The magnetization curve of the spin-(½, 1, ½) Heisenberg period-three chain

Each cell n ∈ ℤ has spins aₙ, bₙ and cₙ of lengths ½, 1 and ½ (ħ = 1), and

H = H₀ − h Sᶻ_total, with H₀ = Σₙ [aₙ·bₙ + 0.25 bₙ·cₙ + 0.75 cₙ·aₙ₊₁].

Bound M, the ground state's Sᶻ per cell, for h ≥ 0.

Bounds on energies, M and h are rounded outwards (lower ones down, upper ones up). Widths come from the printed bounds.

Let e(h) be the ground-state energy per cell. At h = 1.8, the translates of

K = 0.75 a₁·b₁ + 0.25 a₂·b₂ + 0.25 b₁·c₁ + 0.75 c₁·a₂ − aᶻ₁ − 0.8 aᶻ₂ − 1.5 bᶻ₁ − 0.3 bᶻ₂ − 1.8 cᶻ₁

add up to H. The lowest sectors of K begin at −2.592 for total Sᶻ = ½ (18 states), −2.88173 for 3/2 (12), −2.864 for 5/2 (5) and −2.7875 for 7/2 (1). So e(1.8) ≥ −2.8818.

Below, L ≤ e comes in the same way from clusters of up to eight spins, with the best added operator that cancels between translates. These are separate certificates, which are not printed, and L(1.8) = −2.87278 improves on the bound from K. A matrix-product state with ⟨H₀⟩ ≤ ε and magnetization m (both rounded safely) gives e ≤ U = ε − hm, rounded up. Reversing all spins shows that M ≥ 0 for h > 0. A ground state at h is a trial state at h′, so (h′ − h)M ≤ U(h) − L(h′), and the best h′ on each side gives the last column. A cluster certificate proves M = 2 for h > 1.931.

h | ε | m | U | L | proved M
0 | −1.3401 | 0 | −1.3401 | −1.3438 | within ±0.069
0.2 | −1.2967 | 0.2508 | −1.3468 | −1.3538 | 0.01 to 0.64
0.4 | −1.07274 | 1 | −1.47274 | −1.47281 | 0.59 to 1.01
0.6 | −1.07274 | 1 | −1.67274 | −1.6728 | 0.99965 to 1.00004
0.8 | −1.07274 | 1 | −1.87274 | −1.87279 | 0.99982 to 1.00004
1 | −1.07274 | 1 | −2.07274 | −2.07278 | 0.99988 to 1.00005
1.2 | −1.07274 | 1 | −2.27274 | −2.27278 | 0.99991 to 1.00007
1.4 | −1.07274 | 1 | −2.47274 | −2.47278 | 0.99993 to 1.00010
1.6 | −1.07274 | 1 | −2.67274 | −2.67278 | 0.99994 to 1.00020
1.8 | −1.07274 | 1 | −2.87274 | −2.87278 | 0.99 to 1.58
2 | 0.8125 | 2 | −3.1875 | −3.1875 | 2

The trial energy −1.07274 − h exceeds L(0.4) by at most 0.00007 and L(1.8) by at most 0.00004, so 1 − 0.00007/(h − 0.4) ≤ M ≤ 1 + 0.00004/(1.8 − h) in between. For 0.75 ≤ h ≤ 1.45, this keeps M within 0.99980 to 1.00012, where 1 is 1/2 of saturation. The trial state at h = 0.4 has, averaged over n, ⟨aᶻₙ⟩ = −0.211, ⟨bᶻₙ⟩ = 0.773, ⟨cᶻₙ⟩ = 0.439, ⟨aₙ·bₙ⟩ = −0.892, ⟨bₙ·cₙ⟩ = 0.300 and ⟨cₙ·aₙ₊₁⟩ = −0.341.

At h = 1.2, the rows 0.4 and 1.8 give (−1.47281 + 2.27274)/0.8 ≤ M ≤ (−2.27274 + 2.87278)/0.6. That interval depends on the cluster (a run of sites in the order a₁, b₁, c₁, a₂, …) as follows.

best of up to three clusters of each length, by the sum of both L | L(0.4) | L(1.8) | M(1.2) | width, as a part of saturation | time
c₁…c₂ | −1.4813 | −2.909 | 0.989 to 1.061 | 3.6% | 0.1 s
c₁…a₃ | −1.4813 | −2.875 | 0.989 to 1.004 | 0.75% | 0.1 s
a₁…c₂ | −1.47369 | −2.87369 | 0.9988 to 1.0016 | 0.14% | 0.3 s
b₁…b₃ | −1.47291 | −2.87286 | 0.99978 to 1.00020 | 0.021% | 0.9 s
first table (up to 8 spins) | −1.47281 | −2.87278 | 0.99991 to 1.00007 | 0.0080% | 4 s

The rounded table can't prove an exactly flat plateau, but it limits how wide one can be. A state of magnetization M has ⟨H₀⟩ ≥ L + hM for every row of the first table. To be a ground state it must lie at or below every trial energy, which is possible only between the fields listed here for chosen values of M.

M | ⟨H₀⟩ ≥ | lowest h | highest h
0 | −1.3438 | 0 | (−1.2967 + 1.3438)/0.2508 ≤ 0.19
1 | −1.07278 | (−1.07278 + 1.2967)/(1 − 0.2508) ≥ 0.29 | (0.8125 + 1.07278)/(2 − 1) ≤ 1.89